Josephson array at offset charge 1/2 on the cross-linked ladder: moment bootstrap

On the infinite cross-linked ladder (two legs, with both diagonals in every square), each site has a phase θ and an integer charge n = −i∂/∂θ. A site has 2 leg bonds, 1 rung bond and 2 diagonal bonds. With ν = n − 1/2 and θ_ij = θ_i − θ_j,
H = ½ Σ ν_i² − (1/8) Σ_leg cos θ_ij − (1/32) Σ_rung cos θ_ij − (1/8) Σ_diagonal cos θ_ij.
Bound the ground-state energy per site, e.

Bounds and proved ranges are rounded outwards (lower ends down, upper ends up). Gaps come from the rounded bounds.

A first lower bound is an uncertainty relation. Let C + iS = (1/8) Σ_leg exp i(θ − θ_j) + (1/32) exp i(θ − θ_rung) + (1/8) Σ_diagonal exp i(θ − θ_j) around a site, so that C² + S² ≤ 289/1024. For A = ν − i(3/4)S, A†A ≥ 0 reads ν² ≥ ¾C − (9/16)S². A site's energy is at least ½ν² − ½C ≥ (9/32)C² − (1/8)C − 2601/32768, so e ≥ −0.094. Using instead ν² ≥ 1/4 and C ≤ 17/32 gives −9/64.

Trial states give the upper bounds 0.0396 from a mean-field product with ⟨n⟩ = 0.50 and |⟨exp iθ⟩| = 0.63; 0.0360 from a product of clusters of 4 sites; 0.0336, 0.0309, 0.0302 and 0.0300 from matrix-product states of bond dimension 2, 4, 8 and 12.

The bootstrap works with the moments of a large periodic lattice's ground state, which stays a ground state when averaged over the space group, complex conjugation, the global phase and (θ, ν) → (−θ, −ν). Let 1 be a neighbour of site 0 across a leg bond, 2 be a neighbour across a rung bond and 3 be a neighbour across a diagonal bond, with a prime for another such neighbour, and average over the choices. Products are Weyl-ordered. Then
e = ½⟨ν²⟩ − (1/8)⟨cos(θ₀ − θ₁)⟩ − (1/64)⟨cos(θ₀ − θ₂)⟩ − (1/8)⟨cos(θ₀ − θ₃)⟩.
Minimizing this under constraints that the ground state obeys gives a lower bound. For any operators O, the matrix ⟨O†O′⟩ is positive (positivity), and ⟨[H, O]⟩ = 0 (stationarity). As no O can lower the energy, the matrix G(O, O′) = ½⟨O†[H, O′] + O′†[H, O]⟩ is positive too (stability). For example,
⟨[H, ν₀ exp i(θ₀ − θ₁)]⟩ = −1/16 − (1/16)⟨cos(θ₁ − θ₁′)⟩ − (1/64)⟨cos(θ₁ − θ₂)⟩ − (1/8)⟨cos(θ₁ − θ₃)⟩ − ⟨ν₀ν₁ cos(θ₀ − θ₁)⟩ + ⟨ν₀² cos(θ₀ − θ₁)⟩ + (1/16)⟨cos(2θ₀ − 2θ₁)⟩ + (1/16)⟨cos(2θ₀ − θ₁ − θ₁′)⟩ + (1/64)⟨cos(2θ₀ − θ₁ − θ₂)⟩ + (1/8)⟨cos(2θ₀ − θ₁ − θ₃)⟩ = 0
⟨[H, ν₀ exp i(θ₀ − θ₂)]⟩ = −1/64 − (1/8)⟨cos(θ₁ − θ₂)⟩ − (1/8)⟨cos(θ₂ − θ₃)⟩ − ⟨ν₀ν₂ cos(θ₀ − θ₂)⟩ + ⟨ν₀² cos(θ₀ − θ₂)⟩ + (1/64)⟨cos(2θ₀ − 2θ₂)⟩ + (1/8)⟨cos(2θ₀ − θ₁ − θ₂)⟩ + (1/8)⟨cos(2θ₀ − θ₂ − θ₃)⟩ = 0
G(ν, ν) = (1/8)⟨cos(θ₀ − θ₁)⟩ + (1/64)⟨cos(θ₀ − θ₂)⟩ + (1/8)⟨cos(θ₀ − θ₃)⟩
G(exp(iθ), exp(iθ)) = 1/2
G(ν exp(iθ), ν exp(iθ)) = 1/8 + (3/2)⟨ν²⟩ + (1/8)⟨cos(θ₀ − θ₁)⟩ + (1/64)⟨cos(θ₀ − θ₂)⟩ + (1/8)⟨cos(θ₀ − θ₃)⟩
G(exp(iθ), ν exp(iθ)) = 1/4 + ⟨ν²⟩

The first rung is positivity for the operators 1, ν₀, and ν_j and exp ±iθ_0j for the 5 neighbours j of site 0. Later rungs add stationarity and stability, which grow with the moments in use, and these groups of operators (not counting any that the first rung has):
phases (30 operators): exp iθ within seven steps
far (32 operators): ν and exp iθ_ij on bonds with an end within one step
two-step (28 operators): exp iθ_ik for two-step paths ijk that contain site 0
doubles (70 operators): exp 2iθ_ij on bonds at site 0, and exp ±i(θ_ji + θ_jk) for paths ijk that contain site 0
kicks (32 operators): exp iθ_i times 1, ν_i, ν_j or exp iθ_ij on the same bonds
currents (20 operators): ν_i exp ±iθ_ij there
integers: ⟨O†N(N − 1)O′⟩ is positive for phase factors O, as N = n₀ or n₀ + n_j is a whole number
Each dual certificate is checked in interval arithmetic. Its residual is controlled by a priori bounds from ⟨ν²⟩ ≤ 0.79, which holds because e is at most the energy of n = 0.

Each row keeps the earlier constraints. Where there was a choice, the first column shows the gap that each candidate would leave, and the best was taken. Gaps to 0.0300 are relative to the best trial state's gain over the state n = 0, which is 1/8 − 0.0300 = 0.0950.
gap if added | added | moments | largest matrix | e ≥ | gap | seconds (other candidates excluded)
– | first rung | 20 | 17 | −0.0576 | 92% | 0.01
phases 92%, far 89%, two-step 84%, doubles 70%, kicks 65%, currents 66%, integers 65%, stationarity 92%, stability 92% | integers | 151 | 17 | −0.0316 | 65% | 0.03
phases 65%, far 61%, two-step 59%, doubles 45%, kicks 27%, currents 26%, stationarity 64%, stability 65% | currents | 163 | 37 | 0.0052 | 26% | 0.05
phases 19%, far 16%, two-step 15%, doubles 20%, kicks 19%, stationarity 26%, stability 24% | two-step | 566 | 65 | 0.0158 | 15% | 0.3
phases 15%, far 14%, doubles 14%, kicks 15%, stationarity 15%, stability 15% | doubles | 983 | 135 | 0.0169 | 14% | 1
phases 14%, far 13%, kicks 14%, stationarity 13%, stability 13% | far | 1109 | 155 | 0.0178 | 13% | 2
phases 13%, kicks 13%, stationarity 12%, stability 12% | stationarity | 1109 | 155 | 0.0185 | 12% | 2
phases 12%, kicks 12%, stability 12% | stability | 1552 | 155 | 0.0188 | 12% | 5
phases 12%, kicks 12% | phases | 1572 | 155 | 0.0188 | 12% | 5
– | kicks | 1934 | 155 | 0.0196 | 11% | 8
The last rung has 159 stationarity equations. Its gap is 55% without integers, 13% without currents, 12% without doubles, 12% without kicks, 12% without phases and still 11% without any one of two-step, stationarity, stability or far.

Some optimal moments of the first and last rungs follow. They are uncertified, and quantities at an optimum use their unrounded values. Extremizing a moment on the last rung, with the energy held below the best trial state's, proves a range for it. A dash marks a first-rung moment that isn't in e, or a range that wasn't calculated.
moment | first rung | last rung | proved range
⟨ν²⟩ | 0.098 | 0.282 | 0.263 to 0.320
⟨cos(θ₀ − θ₁)⟩ | 0.40 | 0.46 | 0.33 to 0.51
⟨cos(θ₀ − θ₂)⟩ | 0.34 | 0.44 | 0.29 to 0.51
⟨cos(θ₀ − θ₃)⟩ | 0.404 | 0.457 | –
⟨ν₀ν₁⟩ | – | −0.047 | –
⟨cos(2θ₀ − 2θ₁)⟩ | – | 0.029 | –
At the last optimum, G(exp(iθ), ν exp(iθ))² ≤ G(exp(iθ), exp(iθ)) G(ν exp(iθ), ν exp(iθ)) reads 0.532² ≤ 0.500 × 0.669. In all, 0.0196 ≤ e ≤ 0.0300.

With integers, currents, two-step, doubles and far added, at other Josephson couplings:
factor | e ≥ | trial state's e | ⟨ν²⟩
1/4 | 0.1017 | 0.1052 | 0.249 to 0.268
1/2 | 0.0761 | 0.0827 | 0.249 to 0.295
2 | −0.119 | −0.099 | 0.27 to 0.50
4 | −0.449 | −0.429 | 0.39 to 0.72